N-representability conditions along a potential curve: starting from one Si–N σ and one π bond and one lone pair of SiN⁻ at 1.58 Å

We compare three geometries.
A. SiN⁻, with its nuclei 1.58 Å apart along z.
B. SiN⁻, with its nuclei 2.20 Å apart along z.
C. SiN⁻, with its nuclei 3.20 Å apart along z.

We keep 6 electrons in 5 atom-centred combinations of RHF/cc-pVDZ orbitals, and freeze the other 16. They are 1 = sp(Si→N), 2 = sp(N→Si), 3 = s(Si), 4 = p(Si), 5 = p(N). At C, 1 = p(Si→N), 2 = p(N→Si), 4 = px(Si) and 5 = px(N).

H = Σ h_pq E_pq + ½ Σ (pq|rs)(E_pq E_rs − δ_qr E_ps), where E_pq = a_p†a_q + b_p†b_q, and a and b annihilate up and down electrons. Our bounds are for this finite model, defined by these rounded integrals, with h_pq = h_qp, (pq|rs) = (qp|rs) = (rs|pq) and all others zero. Repulsion integrals under 3 were replaced by their mean field. All energies are in millihartree. H leaves out the nuclear repulsion and the frozen electrons' energy, which change with the geometry, so only the gaps can be compared between geometries. Each integral is given at A/B/C.
h11 = −1766/−1632/−1377, h22 = −2702/−2104/−1640, h33 = −1722/−1699/−1635, h44 = −1578/−1440/−1299, h55 = −2106/−1831/−1577, h12 = −514/−202/−15, h13 = −202/−197/−114, h23 = −3/−20/−5, h45 = −88/−10/30
(11|11) = 422/421/368, (11|22) = 430/333/212, (11|33) = 338/352/355, (11|44) = 354/338/316, (11|55) = 353/280/192, (22|22) = 945/806/674, (22|33) = 264/219/165, (22|44) = 317/246/171, (22|55) = 693/636/595, (33|33) = 424/421/413, (33|44) = 348/352/358, (33|55) = 228/195/154, (44|44) = 368/354/350, (44|55) = 282/224/161, (55|55) = 691/662/655
(12|12) = 18/11/5, (13|13) = 37/54/69, (14|14) = 44/30/22, (15|15) = 11/4/0, (23|23) = 6/0/0, (25|25) = 91/52/35, (34|34) = 65/70/75, (45|45) = 7/4/0
(11|12) = 34/18/−3, (11|13) = 37/44/28, (11|23) = −6/0/0, (11|45) = 5/−3/−6, (22|12) = 34/3/−12, (22|13) = 52/55/36, (22|23) = −45/−20/−5, (22|45) = −8/−13/−12, (33|12) = 0/−5/−10, (33|13) = −25/−24/−15, (33|23) = 15/8/0, (33|45) = −12/−13/−10, (44|12) = 13/4/−6, (44|13) = 23/19/8, (44|45) = 0/−7/−8, (55|12) = 18/−4/−12, (55|13) = 42/43/31, (55|23) = −32/−16/−5, (55|45) = −13/−16/−14
(12|13) = 12/11/5, (12|45) = 6/4/0, (13|23) = −11/−7/−5, (13|45) = 6/4/0, (14|15) = 15/5/0, (14|25) = 21/9/0, (14|34) = 31/21/10, (15|25) = 13/3/0, (15|34) = 11/6/0, (25|34) = 11/6/0, (25|35) = −5/0/0, (34|35) = −9/−6/−4

We want one set of conditions that bounds the energy E of the lowest singlet well at all three geometries. Which are needed where? The variational 2-RDM (two-electron reduced density matrix) lower bound, or bootstrap, is a semidefinite program. Its unknowns are the one- and two-body moments (expectation values), and it minimizes ⟨H⟩ under conditions that the true state meets. The moments that it finds, the minimizer, need not be those of any state. They can be taken real, and averaged over spin rotations and the changes of orbitals' signs that leave H unchanged. We start with the sum rules ⟨N⟩ = 6, ⟨E_pq N⟩ = 6⟨E_pq⟩ and ⟨S²⟩ = 0, and with ⟨O†O⟩ ≥ 0 for every O that removes two electrons (the P condition), adds two (Q) or moves one (G). At each step we try further conditions, going on to larger ones, up to a limit, if none gains much. We shortlist them by their results, and from that list keep the cheapest that lowers the largest gap at least half as much as the best.

For orbital 1, say, α1 = a1†a1, β1 = b1†b1, α1′ = 1 − α1, n1 = E11, m1 = 2 − n1, q1 = n1 − 1, S1 is its spin, and z1 and s1 project on zero and single occupation. Numbers are computed in floating point unless they are called proved. Proved bounds are rounded outwards. Unproved energies and gains can be off by 1 in their last digit, as we round them so that they add up. Working uses the printed numbers, an expectation value given without working uses the unrounded moments, and a 0 may be a small number rounded.

The upper bounds come from trial states. Their main configurations are given as the number of electrons in each orbital, with their weights rounded down.
At A, the lowest singlet eigenvector is at −7593.866, with 02211 31.8%, 11211 30.8%, 11202 12.7%, 02202 7.8%, 02220 5.5%, 20211 4.2%.
At B, the lowest singlet eigenvector is at −6226.729, with 11211 45.4%, 02211 28.8%, 11202 9.9%, 20211 4.2%, 02220 3.6%, 20202 3.1%.
At C, the lowest singlet eigenvector is at −5279.864, with 11211 82.5%, 02211 13.0%, 11202 1.4%, 20211 1.1%, 02220 0.49%, 21111 0.47%.

Step 1. P, Q and G leave gaps of 2.367, 6.974 and 9.857.

We look at A. We show a few of the moments, rounded, in units of 10⁻⁴. We mostly pick ones that differ a lot from the trial state's, or that a test below depends on.
moment | meaning | trial state | minimizer
z3 | s(Si) empty | 28 | 40
S1·S5 | spin correlation of sp(Si→N) and p(N) | −181 | −216
S2·S4 | spin correlation of sp(N→Si) and p(Si) | −176 | −208
S2·S5 | spin correlation of sp(N→Si) and p(N) | 162 | 193
E13 | an electron from s(Si) to sp(Si→N) | 200 | 217
E13² | a pair from s(Si) to sp(Si→N) | −348 | −506
E53E34 | electrons from s(Si) to p(N) and from p(Si) to s(Si) | −6 | −18
Against the trial state, the minimizer changes the terms of H that move no electrons by −3.92. Among the others, it saves most on moving an electron from s(Si) to sp(Si→N) (−0.72), then a pair from s(Si) to sp(Si→N) (−0.58), then two electrons from s(Si) to sp(Si→N) and sp(N→Si) (−0.26).

To find the numbered tests, we scan thousands of simple inequalities at the minimizer, and pick a few that it breaks, favouring short ones with a large estimated gain.

Erdahl's T2 condition is ⟨O†O + OO†⟩ ≥ 0 for any sum O of products of a creator followed by two annihilators. The three-body terms cancel.
(1) This tests the amplitude for moving an electron from p(Si) to p(N) with the T2 operators u = b3†a3a4, v = b3†a3a5 and w = b2†a3a4, writing (u,v) for ⟨u†v + vu†⟩.
(u,u) = ⟨α3β3′α4 + α3′β3α4′⟩ = ⟨α3′ − α3′β3′ − α3′α4 + β3′α4⟩ = 50 − 40 − 45 + 37 = 2
(v,v) = ⟨α3β3′α5 + α3′β3α5′⟩ = ⟨α3′ − α3′β3′ − α3′α5 + β3′α5⟩ = 50 − 40 − 36 + 38 = 12
(w,w) = ⟨β2′α3α4 + β2α3′α4′⟩ = ⟨α4 + β2α3′ − β2α4 − α3′α4⟩ = 4288 + 29 − 3169 − 45 = 1103
(u,v) = ⟨−a5†a4α3′ + a5†a4β3′⟩ = −(−1) + 6 = 7
(u,w) = ⟨b2†b3α3′ − b2†b3α4⟩ = 11 − (−25) = 36
(v,w) = ⟨−a5†b2†b3a4⟩ = −33
For O = 20u − 12v − w, (O,O) = 400(2) + 144(12) + 1103 − 480(7) − 40(36) + 24(−33) = −1961, which is impossible. The trial state gives 2337.

We look at B.
moment | meaning | trial state | minimizer
s5 | p(N) singly occupied | 7887 | 8042
S1·S2 | spin correlation of sp(Si→N) and sp(N→Si) | −4205 | −4335
S1·S4 | spin correlation of sp(Si→N) and p(Si) | 468 | 505
S4·S5 | spin correlation of p(Si) and p(N) | −5836 | −5964
E13² | a pair from s(Si) to sp(Si→N) | −444 | −665
Against the trial state, the minimizer changes the terms of H that move no electrons by −10.08. Among the others, it saves most on moving a pair from s(Si) to sp(Si→N) (−1.19), then an electron from s(Si) to sp(Si→N) (−0.93), then a pair from s(Si) to p(Si) (−0.62).

(2) This tests the amplitude for moving two electrons from sp(N→Si) and p(Si) to sp(Si→N) and p(N) with the T2 operators u = b4†a4a5, v = b1†a1a5 and w = b1†a2a4.
(u,u) = ⟨α4β4′α5 + α4′β4α5′⟩ = ⟨β4 − α4β4 + α4α5 − β4α5⟩ = 4527 − 521 + 46 − 4022 = 30
(v,v) = ⟨α1β1′α5 + α1′β1α5′⟩ = ⟨β1 − α1β1 + α1α5 − β1α5⟩ = 3651 − 730 + 2030 − 2395 = 2556
(w,w) = ⟨β1′α2α4 + β1α2′α4′⟩ = ⟨β1 − β1α2 − β1α4 + α2α4⟩ = 3651 − 2946 − 1297 + 2913 = 2321
(u,v) = ⟨−a1†b4†b1a4⟩ = 337
(u,w) = ⟨a5†b1†b4a2⟩ = 189
(v,w) = ⟨a1†a5†a4a2⟩ = 2148
For O = 11u − 3v + 2w, (O,O) = 121(30) + 9(2556) + 4(2321) − 66(337) + 44(189) − 12(2148) = −3784, which is impossible. The trial state gives 304.

We look at C.
moment | meaning | trial state | minimizer
q2q5 | excess electrons in p(N→Si) times excess electrons in px(N) | −89 | −451
S1·S5 | spin correlation of p(Si→N) and px(N) | −3152 | −2366
S2·S4 | spin correlation of p(N→Si) and px(Si) | −3171 | −2401
E54 | an electron from px(Si) to px(N) | 2438 | 3032
E21q4 | an electron from p(Si→N) to p(N→Si), times excess electrons in px(Si) | −116 | 648
Against the trial state, the minimizer changes the terms of H that move no electrons by −4.69. Among the others, it saves most on moving an electron from px(Si) to px(N) (−1.77), then a pair from s(Si) to p(Si→N) (−1.71), then a pair from s(Si) to px(Si) (−0.98).

(3) This tests the amplitude for moving two electrons from p(N→Si) and px(Si) to p(Si→N) and px(N) with the T2 operators u = b4†a2a5, v = b4†a1a5 and w = b5†a2a5.
(u,u) = ⟨α2β4′α5 + α2′β4α5′⟩ = ⟨β4 − α2β4 + α2α5 − β4α5⟩ = 87
(v,v) = ⟨α1β4′α5 + α1′β4α5′⟩ = ⟨β4 − α1β4 + α1α5 − β4α5⟩ = 555
(w,w) = ⟨α2α5β5′ + α2′α5′β5⟩ = ⟨β5 + α2α5 − α2β5 − α5β5⟩ = 5757
(u,v) = ⟨−a2†a1β4 + a2†a1α5⟩ = −328
(u,w) = ⟨b5†b4 − b5†b4α2 − b5†b4α5⟩ = −589
(v,w) = ⟨−a1†b5†b4a2⟩ = −1374
For O = 4u + 3v + w, (O,O) = 16(87) + 9(555) + 5757 + 24(−328) + 8(−589) + 6(−1374) = −8684, which is impossible. The trial state gives 1833.

(4) X = q2 + q5, the electrons in p(N→Si) and px(N) less 2, takes integer values, so X² ≥ X.
⟨X⟩ = ⟨q2 + q5⟩ = 1740 + 548 = 2288
⟨X²⟩ = ⟨2 − s2 − s5 + 2 q2q5⟩ = 20000 − 8114 − 9353 + 2(−451) = 1631
⟨½X(X − 1)⟩ = ½(1631) − ½(2288) = −328.5, which is impossible. The trial state gives 133. Mixing in 328.5/461.5 ≈ 71% of the trial state would repair it, so alone it can close at most that much of the gap.

T1 is like T2, but for products of three annihilators. Braces limit O to some orbitals. Three sets in braces give the orbitals for each of O's three factors. Doublet or quartet limits O to that spin. We can ask that a few orbitals have a positive reduced density matrix, with only the electron numbers and spins that the other orbitals can complete. Its higher moments are new unknowns, shared with any other condition on those orbitals.
A condition's cost is its number of Lagrange multipliers: one for an equation or inequality, and r(r + 1)/2 for each spin block with r rows, which makes 1000 for P, Q and G. Its gain is the rise in the bound when we add it and solve again.
To search for good orbitals for a type of condition, we estimate the gains of many choices at one geometry, solve with up to three of the most promising, and list the best at that geometry. Other candidates may just take the orbitals of a numbered test. In all we solve with 17 conditions, and list 11.
condition | cost | gain at A | gain at B | gain at C | largest gap
(2) alone | 1 | 0.000 | 0.174 | 0.000 | 9.857
(4) alone | 1 | 0.000 | 0.000 | 2.563 | 7.294
(2) with any coefficients | 6 | 0.000 | 0.180 | 0.029 | 9.828
(3) with any coefficients | 6 | 0.093 | 0.113 | 0.667 | 9.190
density matrix of {2,5} | 15 | 0.000 | 0.000 | 2.563 | 7.294
T1 on {4}{1,4}{1,5} | 16 | 0.000 | 0.000 | 0.047 | 9.810
doublet T1 on {1,2}{4,5}{4,5} | 36 | 0.000 | 0.687 | 1.698 | 8.159
T2 on {1,2} | 39 | 0.000 | 0.000 | 0.000 | 9.857
quartet T2 on {1,4,5}†{1,5}{2,5} | 45 | 0.188 | 0.488 | 1.069 | 8.788
T2 on {2,3}†{3}{4,5} | 46 | 0.047 | 0.005 | 0.000 | 9.857
T2 on {4,5}†{5}{1,2} | 46 | 0.096 | 0.280 | 0.752 | 9.105
We keep (4) alone, and the gaps become 2.367, 6.974 and 7.294.

Step 2. The largest gap is at C.
moment | meaning | trial state | minimizer
S1·S5 | spin correlation of p(Si→N) and px(N) | −3152 | −2466
S2·S4 | spin correlation of p(N→Si) and px(Si) | −3171 | −2489
E21 | an electron from p(Si→N) to p(N→Si) | 5737 | 6241
E21q5 | an electron from p(Si→N) to p(N→Si), times excess electrons in px(N) | 121 | −336
E14E51 | electrons from px(Si) to p(Si→N) and from p(Si→N) to px(N) | −1399 | −2007

(5) This tests the amplitude for moving two electrons from p(N→Si) and px(Si) to p(Si→N) and px(N) with the T2 operators u = a1†a4a5, v = b1†a5b5 and w = b2†a5b5.
(u,u) = ⟨α1′α4α5 + α1α4′α5′⟩ = ⟨α1 − α1α4 − α1α5 + α4α5⟩ = 469
(v,v) = ⟨β1′α5β5 + β1α5′β5′⟩ = ⟨β1 − β1α5 − β1β5 + α5β5⟩ = 91
(w,w) = ⟨β2′α5β5 + β2α5′β5′⟩ = ⟨β2 − β2α5 − β2β5 + α5β5⟩ = 300
(u,v) = ⟨−a1†b5†b1a4⟩ = 186
(u,w) = ⟨−a1†b5†b2a4⟩ = −285
(v,w) = ⟨b2†b1 − b2†b1α5 − b2†b1β5⟩ = 168
For O = u − v + w, (O,O) = 469 + 91 + 300 − 2(186) + 2(−285) − 2(168) = −418, which is impossible. The trial state gives 428. So alone it can close at most 418/846 ≈ 49% of the gap.

T2′ extends T2 by letting each of its two squares add its own single annihilators, on any of the same orbitals, to O.
We solve with 25 conditions, and list 11. From a long list like this one we also drop some at random, but never the best of all at that geometry.
condition | cost | gain at A | gain at B | gain at C | largest gap
(5) alone | 1 | 0.000 | 0.000 | 0.260 | 7.034
T2 on {1,2}†{5}{4,5} | 24 | 0.000 | 0.167 | 0.758 | 6.807
doublet T1 on {1,2}{4,5}{4,5} | 36 | 0.000 | 0.687 | 1.298 | 6.287
T1 on {1,2,5} | 37 | 0.000 | 0.000 | 0.185 | 7.109
T2 on {1,2} | 39 | 0.000 | 0.000 | 0.000 | 7.294
T2 on {1,3} | 39 | 0.000 | 0.000 | 0.023 | 7.271
T2′ on {1,3} | 81 | 0.000 | 0.000 | 0.026 | 7.268
density matrix of {1,2,5} | 91 | 0.464 | 1.505 | 4.527 | 5.469
T2 on {4,5}†{1,2}{1,5} | 126 | 0.096 | 0.448 | 1.036 | 6.526
T1 on {1,2,4,5} | 220 | 0.097 | 0.940 | 1.703 | 6.034
T2 on {4,5}†{1,2}{1,4,5} | 308 | 0.185 | 1.107 | 1.413 | 5.881
We keep doublet T1 on {1,2}{4,5}{4,5}, and the gaps become 2.367, 6.287 and 5.996.

Step 3. The largest gap is at B.
moment | meaning | trial state | minimizer
m3 | holes in s(Si) | 100 | 176
S1·S2 | spin correlation of sp(Si→N) and sp(N→Si) | −4205 | −4314
E13 | an electron from s(Si) to sp(Si→N) | 345 | 381
E13² | a pair from s(Si) to sp(Si→N) | −444 | −666
E52E14 | electrons from sp(N→Si) to p(N) and from p(Si) to sp(Si→N) | −3871 | −3991

(6) This tests the amplitude for moving two electrons from sp(N→Si) and p(Si) to sp(Si→N) and p(N) with the T2 operators u = b4†a1a5, v = b4†a2a4 and w = b1†a1a2.
(u,u) = ⟨α1β4′α5 + α1′β4α5′⟩ = ⟨β4 − α1β4 + α1α5 − β4α5⟩ = 4507 − 1305 + 2060 − 3978 = 1284
(v,v) = ⟨α2α4β4′ + α2′α4′β4⟩ = ⟨β4 + α2α4 − α2β4 − α4β4⟩ = 4507 + 2908 − 3256 − 544 = 3615
(w,w) = ⟨α1β1′α2 + α1′β1α2′⟩ = ⟨β1 − α1β1 + α1α2 − β1α2⟩ = 3661 − 746 + 59 − 2935 = 39
(u,v) = ⟨a1†a5†a4a2⟩ = 2168
(u,w) = ⟨−a5†b1†b4a2⟩ = −172
(v,w) = ⟨a1†b4†b1a4⟩ = −313
For O = 6u − 4v − 3w, (O,O) = 36(1284) + 16(3615) + 9(39) − 48(2168) − 36(−172) + 24(−313) = −969, which is impossible. The trial state gives 741.

We solve with 17 conditions, and list 9.
condition | cost | gain at A | gain at B | gain at C | largest gap
T2 on {1,2} | 39 | 0.000 | 0.000 | 0.000 | 6.287
doublet T2 on {4,5}†{1,2}{1,3} | 105 | 0.004 | 0.266 | 0.076 | 6.021
T1 on {1,2,3,5} | 220 | 0.156 | 0.408 | 0.296 | 5.879
T1 on {1,2,4,5} | 220 | 0.097 | 0.253 | 0.405 | 6.034
T2 on {1,4}†{1,2}{2,4,5} | 308 | 0.088 | 0.240 | 0.180 | 6.047
doublet T1 on {1,2}{1,4,5}{1,3,4,5} | 351 | 0.356 | 0.592 | 0.372 | 5.695
doublet T1 | 820 | 1.494 | 2.156 | 0.975 | 5.021
all of T1 | 875 | 1.494 | 2.156 | 0.975 | 5.021
T2′ on {1,3,4,5}†{1,2}{1,2,5} | 981 | 0.435 | 1.325 | 0.655 | 5.341
We keep doublet T1, and the gaps become 0.873, 4.131 and 5.021.

Step 4. The largest gap is at C.
moment | meaning | trial state | minimizer
s4 | px(Si) singly occupied | 9735 | 9428
S1·S5 | spin correlation of p(Si→N) and px(N) | −3152 | −2686
S2·S4 | spin correlation of p(N→Si) and px(Si) | −3171 | −2712
E21 | an electron from p(Si→N) to p(N→Si) | 5737 | 6107
E54 | an electron from px(Si) to px(N) | 2438 | 3212

We solve with 14 conditions, and list 6.
condition | cost | gain at A | gain at B | gain at C | largest gap
T2 on {1,2,3} | 423 | 0.031 | 0.255 | 0.138 | 4.883
density matrix of {1,2,4,5} | 475 | 0.363 | 2.658 | 4.502 | 1.473
all of T1 | 875 | 0.000 | 0.000 | 0.000 | 5.021
doublet T2 on {2,3,4,5}†{1,3}{1,2,4} | 990 | 0.000 | 0.307 | 0.278 | 4.743
T2 on {1,2,4,5} | 2380 | 0.017 | 0.220 | 0.437 | 4.584
T2 on {1,3,4,5}†{1,2}{1,2,3,4,5} | 2486 | 0.090 | 0.401 | 0.573 | 4.448
We keep the density matrix of {1,2,4,5}, and the gaps become 0.510, 1.473 and 0.519.

Step 5. The largest gap is at B.
moment | meaning | trial state | minimizer
m3 | holes in s(Si) | 100 | 139
s4 | p(Si) singly occupied | 7887 | 7835
s5 | p(N) singly occupied | 7887 | 7835
E13 | an electron from s(Si) to sp(Si→N) | 345 | 354
E23 | an electron from s(Si) to sp(N→Si) | −91 | −19

We solve with 13 conditions, and list 8.
condition | cost | gain at A | gain at B | gain at C | largest gap
density matrices of {1,2,3}, {1,3,4}, {1,3,5} and {2,3,4} | 364 | 0.131 | 0.476 | 0.348 | 0.997
T2 on {1,2,3} | 423 | 0.007 | 0.098 | 0.106 | 1.375
all of T1 | 875 | 0.000 | 0.000 | 0.000 | 1.473
quartet T2 | 1275 | 0.195 | 0.442 | 0.165 | 1.031
doublet T2 on {1,2,3,4,5}†{1,3}{1,2,3,5} | 1830 | 0.000 | 0.065 | 0.160 | 1.408
doublet T2 on {1,2,3,5} | 2080 | 0.064 | 0.173 | 0.180 | 1.300
T2 on {1,2,3,4} | 2380 | 0.070 | 0.188 | 0.187 | 1.285
T2′ on {1,2,3,4}†{1,3,4,5}{1,2,3,4,5} | 6491 | 0.388 | 0.937 | 0.387 | 0.536
We keep the density matrices of {1,2,3}, {1,3,4}, {1,3,5} and {2,3,4}, and the gaps become 0.379, 0.997 and 0.171.

The non-parallelity error, the largest gap less the smallest, has gone from 7.490 to 0.826. For comparison, P, Q and G would leave 0.873, 4.131 and 7.109 with all of T1 at a cost of 875, or 0.030, 0.696 and 4.500 with all of T2′ at a cost of 10455.

For the conditions that we kept, the Lagrange multipliers write H as a constant plus terms with nonnegative expectation values (a sum-of-squares certificate, too long to print). Rounding them and the trial states, checking in exact arithmetic and rounding the result outwards proves −7594.246 ≤ E(A) ≤ −7593.866, −6227.726 ≤ E(B) ≤ −6226.728 and −5280.036 ≤ E(C) ≤ −5279.863.
Evaluating the certificate in the trial state shows where the remaining gap at B is, rounded so as to add up: 0.031 in Q, 0.135 in G, 0.238 in doublet T1, 0.407 in the density matrix of {1,2,4,5} and 0.186 in the density matrices of {1,2,3}, {1,3,4}, {1,3,5} and {2,3,4}. The other conditions have under 0.001 each.